Proving Temple's hypothesis for ¹Σ⁺ and ³Σ⁺ in two electrons on charges 5/4 and 1/2 at R = 4 bohr

Two electrons move in the continuum around fixed point charges: X(1) and X(2) are a distance R apart, where R = 4. In atomic units Ĥ = h₁ + h₂ + 1/r₁₂, with h = −∇²/2 − (5/4)/r_X(1) − (1/2)/r_X(2). Energies omit the Coulomb energy among the centres, (5/8)/4 ≈ 0.156. The point group is C∞v, of whose rotations about the z axis only multiples of 45° are used to sort the states. In each of the sectors ¹Σ⁺ (totally symmetric) and ³Σ⁺, the levels are E₀ ≤ E₁ ≤ …, with each multiplet counted once. How much repulsion must a bound on E₁ keep for Temple's inequality to bound E₀?

Bounds are rounded outwards (lower ones and ρ down, upper ones up). Gaps and widths come from the printed numbers, and the gaps are rounded up.

For a normalized ψ of K symmetrized correlated Gaussians, λ = ⟨Ĥ⟩ is an upper bound and r = (Ĥ − λ)ψ is the residual. If λ < ρ ≤ E₁, then (Ĥ − E₀)(Ĥ − ρ) ≥ 0, which gives Temple's E₀ ≥ λ − ‖r‖²/(ρ − λ). Even with half its kinetic energy, h is certified to stay above −1.77. So with T the electrons' kinetic energy and any s > 0, Ĥ + c ≥ (T + s)/2 for c = 3.54 + s/2. Dividing the product by Ĥ + c discounts the residual's short wavelengths, and gives the weighted bound E₀ ≥ λ − μ(ρ + c)/(ρ − λ) for a certified μ ≥ 2⟨r|(T + s)⁻¹|r⟩. Both norms are rounded up far enough to cover the rounding of λ.

The states of h below −0.075 are counted by the eigenvalues above 1 of its Birman–Schwinger kernel. Expanding that in 1300 Sturmians, with a bound on the rest, shows that eigenvalue number 31 is at most 0.954, so there are only 30: 10×σ + 6×π + 3×δ + φ. Gaussian orbitals |i⟩ approximate those, and 6×σ + 3×π + δ more, marked °, allow for correlation. Bounds on their residuals prove h ≥ Σ eᵢ|i⟩⟨i| − 0.075(1 − P), where P projects on all 44. These are the main ones used below, with their radius about the centre of charge, their mean inverse distance from each kind of centre (which shows where they sit) and their e:

orbital | √⟨r²⟩ | ⟨1/r_X(1)⟩ | ⟨1/r_X(2)⟩ | e
1σ | 1.76 | 1.25 | 0.26 | −0.9076
2σ | 3.38 | 0.33 | 0.58 | −0.4159
3σ | 5.12 | 0.33 | 0.16 | −0.2727
4σ | 5.3 | 0.26 | 0.30 | −0.2017
5σ | 7.7 | 0.17 | 0.21 | −0.1737
6σ | 10 | 0.16 | 0.10 | −0.1335
7σ | 11 | 0.13 | 0.15 | −0.1081
8σ | 10 | 0.12 | 0.12 | −0.0998
16σ° | 2.6 | 1.88 | 0.26 | 0.6294

Without repulsion a configuration has its bare energy, the sum of its e. A state with an electron outside P is only known to lie above −0.9076 − 0.075 = −0.9826, a ceiling on every bound from these orbitals. Bazley's projection restores part of the repulsion: by Cauchy–Schwarz, 1/r₁₂ is at least the operator that is (Q r₁₂ Q)⁻¹ on a set Q of configurations and 0 elsewhere, so that replacement lowers every level. A bound is set either by an eigenvalue of the matrix inside Q or by something left outside. Q starts from the lowest two configurations. Each later step adds the lowest one outside if that holds the bound down, and otherwise the one that gains most at that step. The first few give a certificate: with their bare energies D on a diagonal and a rounded matrix M ≥ Q r₁₂ Q, completing squares in D + M⁻¹ − x leaves as many negative ones as there are eigenvalues below x. That is done with the exact M⁻¹ and shown rounded, without terms under 0.0005, and rounding M and x can leave it a little below the table's row for the same configurations. The conclusions use each table's last row, and not these short certificates. Each table also shows how far below λ the two bounds on E₀ fall with that ρ, rounded up.

¹Σ⁺ has 16·17/2 (σ⊗σ) + 9·10/2 (π⊗π) + 4·5/2 (δ⊗δ) + 1·2/2 (φ⊗φ) = 192 configurations. With K = 256 (43 s), λ = −1.19548684, ‖r‖² = 0.00835, s = 1, c = 4.04 and μ = 2.47×10⁻⁷.

added to Q | its bare energy | ρ set by | ρ | ρ − λ | Temple gap | weighted gap
nothing |  | 1σ 2σ | −1.324 | −0.12851316 | no bound | no bound
(1σ)² | −0.9076 − 0.9076 = −1.8152 | Q's matrix | −1.247 | −0.05151316 | no bound | no bound
1σ 2σ | −0.9076 − 0.4159 = −1.3235 | 1σ 3σ | −1.181 | 0.01448684 | 0.577 | 0.00004875
1σ 3σ | −0.9076 − 0.2727 = −1.1803 | 1σ 4σ | −1.110 | 0.08548684 | 0.0977 | 0.00000847
1σ 4σ | −0.9076 − 0.2017 = −1.1093 | 1σ 5σ | −1.082 | 0.11348684 | 0.0736 | 0.00000644
1σ 5σ | −0.9076 − 0.1737 = −1.0813 | Q's matrix | −1.059 | 0.13648684 | 0.0612 | 0.00000540
1σ 16σ° | −0.9076 + 0.6294 = −0.2782 | Q's matrix | −1.057 | 0.13848684 | 0.0603 | 0.00000533
all 192 |  | Q's matrix | −1.047 | 0.14848684 | 0.0563 | 0.00000498

In this order it takes two configurations to lift ρ above λ. For the first three, with x = −1.054:

rows of M | rows of M⁻¹, to four decimals | diagonal of D + M⁻¹ − x
1.760  −0.348  −0.427 | 0.5908  0.0478  0.0542 | −0.1704
−0.348  3.972  0.292 | 0.0478  0.2569  −0.0124 | −0.0126
−0.427  0.292  4.394 | 0.0542  −0.0124  0.2337 | 0.1074

The quadratic form is about −0.170(v₁ − 0.280v₂ − 0.318v₃)² + 0.125(v₃ + 0.022v₂)² + 0.0007v₂². Outside Q nothing is below 1σ 4σ at −1.1093, so E₁ ≥ −1.1093.

³Σ⁺ has 16·15/2 (σ⊗σ) + 9·8/2 (π⊗π) + 4·3/2 (δ⊗δ) = 162 configurations. With K = 256 (44 s), λ = −1.0759951, ‖r‖² = 0.00867, s = 1, c = 4.04 and μ = 3.21×10⁻⁷.

added to Q | its bare energy | ρ set by | ρ | ρ − λ | Temple gap | weighted gap
nothing |  | 1σ 3σ | −1.181 | −0.1050049 | no bound | no bound
1σ 2σ | −0.9076 − 0.4159 = −1.3235 | 1σ 4σ | −1.110 | −0.0340049 | no bound | no bound
1σ 3σ | −0.9076 − 0.2727 = −1.1803 | Q's matrix | −1.084 | −0.0080049 | no bound | no bound
1σ 4σ | −0.9076 − 0.2017 = −1.1093 | 1σ 5σ | −1.082 | −0.0060049 | no bound | no bound
1σ 5σ | −0.9076 − 0.1737 = −1.0813 | 1σ 6σ | −1.042 | 0.0339951 | 0.256 | 0.0000284
1σ 6σ | −0.9076 − 0.1335 = −1.0411 | 1σ 7σ | −1.016 | 0.0599951 | 0.145 | 0.0000162
1σ 7σ | −0.9076 − 0.1081 = −1.0157 | 1σ 8σ | −1.008 | 0.0679951 | 0.128 | 0.0000144
all 162 |  | ceiling | −0.983 | 0.0929951 | 0.0933 | 0.0000106

In this order it takes four configurations to lift ρ above λ. For the first four, with x = −0.964:

rows of M | rows of M⁻¹, to four decimals | diagonal of D + M⁻¹ − x
4.18  −0.23  −0.68  −0.74 | 0.2484  0.0120  0.0295  0.0209 | −0.1111
−0.23  4.53  −0.19  0.40 | 0.0120  0.2228  0.0103  −0.0109 | 0.0065
−0.68  −0.19  5.44  0.51 | 0.0295  0.0103  0.1888  −0.0100 | 0.0435
−0.74  0.40  0.51  7.83 | 0.0209  −0.0109  −0.0100  0.1309 | 0.0136

The quadratic form is about −0.111(v₁ − 0.108v₂ − 0.266v₃ − 0.188v₄)² + 0.0513(v₃ + 0.263v₂ − 0.087v₄)² + 0.0172(v₄ − 0.436v₂)² + 0.0009v₂². Outside Q nothing is below 1σ 6σ at −1.0411, so E₁ ≥ −1.0411.

Below, E₀ is enclosed by λ and the smallest gap. Separate Ritz calculations bound E₁ from above. The width of E₀'s enclosure is given relative to the ionization energy (the ion's ground energy, from a separate trial function, less this level's upper bound: −0.907 + 1.195 = 0.288 for ¹Σ⁺, −0.907 + 1.075 = 0.168 for ³Σ⁺).

sector | leading configurations of E₀ → E₁ (uncertified) | E₀ | width | E₁ | E₁ − E₀
¹Σ⁺ | (1σ)² (72%) → 1σ 2σ (62%) | [−1.19549182, −1.19548684] | 0.0017% | [−1.047, −1.040] | [0.148, 0.156]
³Σ⁺ | 1σ 2σ (89%) → not identified | [−1.0760057, −1.0759951] | 0.0063% | [−0.983, −0.971] | [0.092, 0.106]

The lowest triplet is ³Σ⁺, as the same methods give at least −0.9826 in every other sector.